A particle in a polyomino of 20 squares

A · B C ·
D E F G ·
H I J K ·
L M N O P
Q R S · T

A to T are unit squares. Bound the lowest eigenvalue λ of the continuum −∇² in the lettered region, with ψ = 0 on its walls. How is the kinetic energy shared between the directions?

Bounds, including the ranges in percent, are rounded outwards (lower ones down, upper ones up). Gaps and those ranges come from the printed bounds.

Enlarging the region lowers λ, so the enclosing 5×5 box gives λ ≥ π²(1/25 + 1/25) ≥ 0.7895. Rounding it into a disc of the same area 20 also lowers it (Faber–Krahn), so λ ≥ 2.4048²π/20 ≥ 0.9084. Along a wall-to-wall chord of length ℓ, the kinetic energy is at least π²/ℓ² per unit probability. Summed over the axis-parallel chords through a point, 1/ℓ² is 1/25 + 1/25 = 2/25 in L and N; 1/25 + 1/16 = 41/400 in D, F, H, J, M and O; 1/16 + 1/16 = 1/8 in E, G, I and K; 1/25 + 1/9 = 34/225 in Q and S; 1/16 + 1/9 = 25/144 in R; 1/25 + 1/4 = 29/100 in B and P; and no less in A, C and T. So λ ≥ 2π²/25 ≥ 0.7895.

The inscribed 4×3 rectangle DEFGHIJKLMNO gives λ ≤ 25π²/144 ≤ 1.714. A better trial state mixes the normalized ground states of three rectangles, each extended by zero: u₁ on DEFGHIJKLMNO (4×3, level 1.714), u₂ on DEFHIJLMNQRS (3×4, level 1.714) and u₃ on BCFGJKNO (2×4, level 3.085). Where they overlap, (∫uᵢuⱼ, ∫∇uᵢ·∇uⱼ) is (0.794, 0.980) for u₁u₂; (0.534, 0.660) for u₁u₃; (0.140, −0.456) for u₂u₃. These are rounded to the safe side, and ψ = 2u₁ + 5u₂ + 2u₃ has ∫ψ² ≥ 55.952 and ∫|∇ψ|² ≤ 77.806, so λ ≤ 1.391.

Hersch's method gives each shared edge its own number p, and adds p∫ψ² over that edge to the energy on one side and −p∫ψ² on the other, which changes nothing in total. Each square then separates into intervals with these Robin coefficients at their ends (∞ at walls), and λ is at least the lowest square's level. The table gives each interval's two coefficients and its ground state, with rounded constants and coordinates measured within the square, and adds up the exact levels, each rounded down.

square | x ends: ground state | y ends: ground state | level ≥
A | (∞, ∞): sin(πx) | (−2.95, ∞): sinh(2.93(1−y)) | 9.869 − 8.605 = 1.264
B | (∞, 0.62): sin(1.89x) | (−1.68, ∞): sinh(1.53(1−y)) | 3.564 − 2.339 = 1.225
C | (−0.62, ∞): sin(1.03(1−x)) | (−0.94, ∞): sin(0.422(1−y)) | 1.057 + 0.177 = 1.234
D | (∞, −0.61): sin(1.04x) | (−0.68, 2.95): sin(0.387(1−y) + 0.13) | 1.082 + 0.149 = 1.231
E | (0.61, −0.37): sin(0.115x + 0.19) | (−0.56, ∞): sin(1.10(1−y)) | 0.013 + 1.209 = 1.222
F | (0.37, 0.64): cos(0.958x − 0.37) | (−0.46, 1.68): sin(0.562(1−y) + 0.32) | 0.917 + 0.315 = 1.232
G | (−0.64, ∞): sin(1.00(1−x)) | (−0.35, 0.94): sin(0.466(1−y) + 0.46) | 1.005 + 0.217 = 1.222
H | (∞, −0.8): sin(0.759x) | (0.08, 0.68): cos(0.802y − 0.099) | 0.576 + 0.643 = 1.219
I | (0.8, −0.01): cos(0.783x − 0.80) | (0.12, 0.56): cos(0.777y − 0.15) | 0.613 + 0.604 = 1.217
J | (0.01, 0.72): cos(0.767x − 0.013) | (0.22, 0.46): cos(0.795y − 0.27) | 0.588 + 0.631 = 1.219
K | (−0.72, ∞): sin(0.891(1−x)) | (0.11, 0.35): cos(0.656y − 0.17) | 0.794 + 0.430 = 1.224
L | (∞, −0.76): sin(0.828x) | (0.83, −0.08): cos(0.737y − 0.84) | 0.686 + 0.542 = 1.228
M | (0.76, 0.11): cos(0.855x − 0.73) | (0.84, −0.12): cos(0.704y − 0.87) | 0.730 + 0.496 = 1.226
N | (−0.11, 1.11): cos(0.807x + 0.14) | (1.28, −0.22): sin(0.754y + 0.53) | 0.650 + 0.569 = 1.219
O | (−1.11, 2.24): sinh(1.00(1−x) + 0.48) | (∞, −0.11): sin(1.50y) | −1.003 + 2.242 = 1.239
P | (−2.24, ∞): sinh(2.18(1−x)) | (2.95, ∞): sin(2.45(1−y)) | −4.770 + 5.996 = 1.226
Q | (∞, −0.74): sin(0.861x) | (∞, −0.83): sin(0.702y) | 0.740 + 0.492 = 1.232
R | (0.74, 0.16): cos(0.879x − 0.70) | (∞, −0.84): sin(0.682y) | 0.773 + 0.464 = 1.237
S | (−0.16, ∞): sin(1.46(1−x)) | (∞, −1.28): sinh(0.943y) | 2.136 − 0.889 = 1.247
T | (∞, ∞): sin(πx) | (∞, −2.95): sinh(2.93y) | 9.869 − 8.605 = 1.264

Hence λ ≥ 1.217, set by I. Subdividing tightens this. Each row below uses the optimal p on its grid for the lower bound, and Rayleigh–Ritz with piecewise biquadratic functions for the upper one. Graded parts grow as 1:3:5:… from both ends.

parts per side | numbers p | functions | lower | upper | gap/upper | time
1 | 28 | 57 | 1.224 | 1.285 | 4.7% | 10 ms
2 equal | 136 | 273 | 1.247 | 1.278 | 2.4% | 30 ms
4 equal | 592 | 1185 | 1.261 | 1.276 | 1.2% | 80 ms
8 equal | 2464 | 4929 | 1.2681 | 1.2744 | 0.49% | 0.3 s
8 graded | 2464 | 4929 | 1.2705 | 1.2739 | 0.27% | 0.3 s
16 graded | 10048 | 20097 | 1.27279 | 1.27373 | 0.074% | 1.8 s

The certificate's 1.217 closes 84% of the gap between Faber–Krahn's 0.9084 and the upper bound 1.27373.

Let T be the ground state's kinetic energy along the x axis. Multiplying that term by t is the same as dividing lengths along the axis by √t, and the new level is at most 1.27373 + (t − 1)T.

t | lower | upper | hence
0.25 | 0.7331 | 0.7343 | T ≤ 0.721
0.64 | 1.0225 | 1.0240 | T ≤ 0.698
0.81 | 1.1418 | 1.1433 | T ≤ 0.695
1.21 | 1.4135 | 1.4153 | T ≥ 0.665
1.44 | 1.5657 | 1.5677 | T ≥ 0.663
4 | 3.1624 | 3.1659 | T ≥ 0.629

With 1.27279 ≤ λ ≤ 1.27373, T is 52% to 55% of λ along x (the best trial state has 53.4%).